Moment hierarchy for the spin-1/2 XY model on a modulated kagome lattice, J = (1, 0.2, 0.3)

Spins 1/2 with Pauli matrices X, Y, Z sit on an infinite kagome lattice with a periodic pattern of couplings. Its 2D cell has six sites (A1, A2, B1, B2, C1, C2), and B1(0,−1) is B1 shifted by (0,−1) cells. Each cell's twelve bonds form three symmetry classes:
class 1, J₁ = 1: A1–B1, A1–B2, A2–B1(0,−1), A2–B2 (making chains)
class 2, J₂ = 0.2: A1–C1, A1–C2, A2–C1(1,−1), A2–C2(1,0) (making chains)
class 3, J₃ = 0.3: B1–C1, B1–C1(1,0), B2–C2, B2–C2(1,0) (making chains)
H = Σ J (XᵢXⱼ + YᵢYⱼ) counts each bond once. Bound the ground-state energy per site, e.

Bounds and proved ranges are rounded outwards (lower ends down, upper ends up). Gaps and percentages come from the printed numbers.

Let t₁, t₂, t₃ be the means of ⟨XX + YY⟩ over each class. Then e = (2/3)t₁ + (2/15)t₂ + 0.2 t₃. Averaged over spin rotations about z, a bond has ⟨XX⟩ = ⟨YY⟩ = t/2. Squares give a first bound. Products are symmetrized, so that anticommuting strings cancel, and a string outside H is bounded by ±1.
Call A1 site 0 and B1, B2, C1, C2 sites 1 to 4, with T₁ = X₀X₁+X₀X₂+Y₀Y₁+Y₀Y₂ and T₂ = X₀X₃+X₀X₄+Y₀Y₃+Y₀Y₄. For V = 4 + T₁ + 0.4 T₂,
  0 ≤ V² = 16 + 8T₁ + 3.2 T₂ + T₁² + 0.8 T₁T₂ + 0.16 T₂².
On average T₁ = 2t₁, T₂ = 2t₂, T₁² ≤ 12, T₁T₂ ≤ 4 + 2t₃ and T₂² ≤ 12, so 16t₁ + 6.4 t₂ + 1.6 t₃ ≥ −33.12.
Call B1 site 0 and A1, A2(0,1), C1, C1(1,0) sites 1 to 4, with T₁ = X₀X₁+X₀X₂+Y₀Y₁+Y₀Y₂ and T₂ = X₀X₃+X₀X₄+Y₀Y₃+Y₀Y₄. For V = 4 + T₁ + 0.4 T₂,
  0 ≤ V² = 16 + 8T₁ + 3.2 T₂ + T₁² + 0.8 T₁T₂ + 0.16 T₂².
On average T₁ = 2t₁, T₂ = 2t₃, T₁² ≤ 12, T₁T₂ ≤ 4 + 2t₂ and T₂² ≤ 12, so 16t₁ + 1.6 t₂ + 6.4 t₃ ≥ −33.12.
Multiplying by 1/72 and 1/36 and adding gives e ≥ −1.3800.

Any state bounds e from above. These repeat a unit along the given cell vectors, perhaps with commuting or disjoint gates on top, so that interval arithmetic can evaluate them on the infinite lattice.
optimized unit | repeated by | e ≤
six unentangled spins | (1,0) (0,1) | −0.7333
six spins with 12 commuting gates exp(−iθSᶻSᶻ), one a bond, in local axes | (1,0) (0,1) | −0.8725
one 16-site and two 1-site clusters | (2,−1) (1,1) | −0.8810
one 16-site and two 1-site clusters joined by three 4-site gates | (2,−1) (1,1) | −0.8979

The matrix ⟨P†Q⟩ over any list of operators is positive semidefinite in every state. A ground state averaged over symmetries keeps its energy, so entries can be equated under translations and 4 point operations, and many vanish or coincide by spin symmetries and time reversal. Optimizing over the remaining entries, or moments, is a semidefinite program, whose dual certificate is verified in interval arithmetic. Lists are centred on A1, B1 and C1, with 1 included, and reach is the sum of an operator's sites' distances from the centre, in bonds. For example, with A1, B1, C1, B2 as sites 0 to 3, the matrix's real part includes
P \ Q | X₀ | X₁ | X₂ | iZ₀Y₂ | iZ₀Y₃
X₀ | 1 | (1/2)t₁ | (1/2)t₂ | (1/2)t₂ | (1/2)t₁
X₁ | (1/2)t₁ | 1 | (1/2)t₃ | 0 | 0
X₂ | (1/2)t₂ | (1/2)t₃ | 1 | −⟨Z₀Z₂⟩ | 0
iZ₀Y₂ | (1/2)t₂ | 0 | −⟨Z₀Z₂⟩ | 1 | ⟨Y₂Y₃⟩
iZ₀Y₃ | (1/2)t₁ | 0 | 0 | ⟨Y₂Y₃⟩ | 1

rung | operators added (how many at each centre) | moments | e ≥ | relative gap to −0.8979 | uncertified t₁, t₂, t₃ | seconds
1 | X, Y, Z to reach 1 (15+15+15); H's own bond strings to reach 1 (8+8+8) | 24 | −0.9845 | 9.6% | −1.36, 0.12, −0.48 | <0.1
2 | X, Y, Z to reach 2 (39+39+39); H's own bond strings to reach 4 (36+36+36) | 250 | −0.9845 | 9.6% | −1.36, 0.12, −0.48 | <0.1
3 | other Pauli strings on bonds to reach 2 (42+42+42) | 379 | −0.9789 | 9.0% | −1.37, 0.25, −0.51 | 0.2
4 | products of spins two steps apart to reach 2 (108+108+108) | 1109 | −0.9567 | 6.5% | −1.34, 0.37, −0.57 | 0.7
5 | three-spin products to reach 2 (162+162+162) | 1109 | −0.9475 | 5.5% | −1.33, 0.42, −0.58 | 1
6 | X, Y, Z to reach 3 (81+81+81); H's own bond strings to reach 6 (88+88+88); other Pauli strings on bonds to reach 3 (98+98+98); three-spin products to reach 3 (378+378+378) | 4152 | −0.9272 | 3.3% | −1.29, 0.61, −0.74 | 23
Three-spin products live on connected triples.

Starting from rung 5's −0.9475, each group of operators is either dropped or extended by one shell, and the extensions' gains were used to choose rung 6:
operators | e ≥ if dropped | next reach (how many) | moments | e ≥ if extended
X, Y, Z | −0.9475 | 3 (81+81+81) | 2158 | −0.9387
H's own bond strings | −0.9489 | 5 (68+68+68) | 1754 | −0.9373
other Pauli strings on bonds | −0.9493 | 3 (98+98+98) | 1799 | −0.9373
products of spins two steps apart | −0.9668 | 3 (180+180+180) | 2237 | −0.9452
three-spin products | −0.9567 | 3 (378+378+378) | 1781 | −0.9295
Dropping products of spins two steps apart costs most, 0.0193 or 39% of that rung's gap. Of the extensions that were run, that of three-spin products gains most, 0.018 or 36% of that rung's gap.

Rung 6 raises the −1.3800 worked out above to −0.9272, with a separate certificate that isn't printed. So −0.9272 ≤ e ≤ −0.8979, which is 0.1646 to 0.1939 below the unentangled state's −0.7333. Diagonalizing 12 sites with periods (2,0) (0,1) gives an uncertified −0.9662, which the lower bound rules out for the infinite lattice. Minimizing and maximizing a mean under rung 5 and e ≤ −0.8979 bounds it too.
symmetry-averaged mean | rung 6, uncertified | best trial state | proved range
t₁ | −1.292 | −1.245 | −1.363 to −1.171
t₂ | 0.610 | 0.737 | −0.485 to 1.053
t₃ | −0.736 | −0.830 | −1.144 to 0.282
XX on A1–B1(−1,0) (2 steps) | −0.168 | not run | −0.525 to 0.490
XX on A1–C1(1,0) (2 steps) | 0.343 | not run | −0.236 to 0.586
XX on A1–A1(1,0) (3 steps) | 0.158 | not run | −0.657 to 0.703
XX on A1–B1(1,0) (3 steps) | −0.170 | not run | not run
XX on A1–A1(0,1) (4 steps) | 0.459 | not run | not run

At other values of J₂, rung 5 and a state with commuting gates, its repeating unit and angles chosen afresh for each row, give these bounds, beside the rung's uncertified means:
J₂ | e ≥ | e ≤ | relative gap | t₁ | t₂ | t₃ | XX on A1–B1(−1,0)
−0.4 | −1.3203 | −1.2572 | 5.0% | −1.23 | 1.08 | −1.07 | −0.41
−0.2 | −1.1794 | −1.1209 | 5.2% | −1.25 | 1.03 | −1.04 | −0.37
0 | −1.0489 | −0.9927 | 5.7% | −1.28 | 0.92 | −0.97 | −0.31
0.4 | −0.9630 | −0.8813 | 9.3% | −1.31 | −0.39 | 0.08 | 0.04
0.6 | −1.0741 | −1.0158 | 5.7% | −1.25 | −1.02 | 0.83 | −0.33
1 | −1.3703 | −1.3074 | 4.8% | −1.17 | −1.17 | 0.92 | −0.41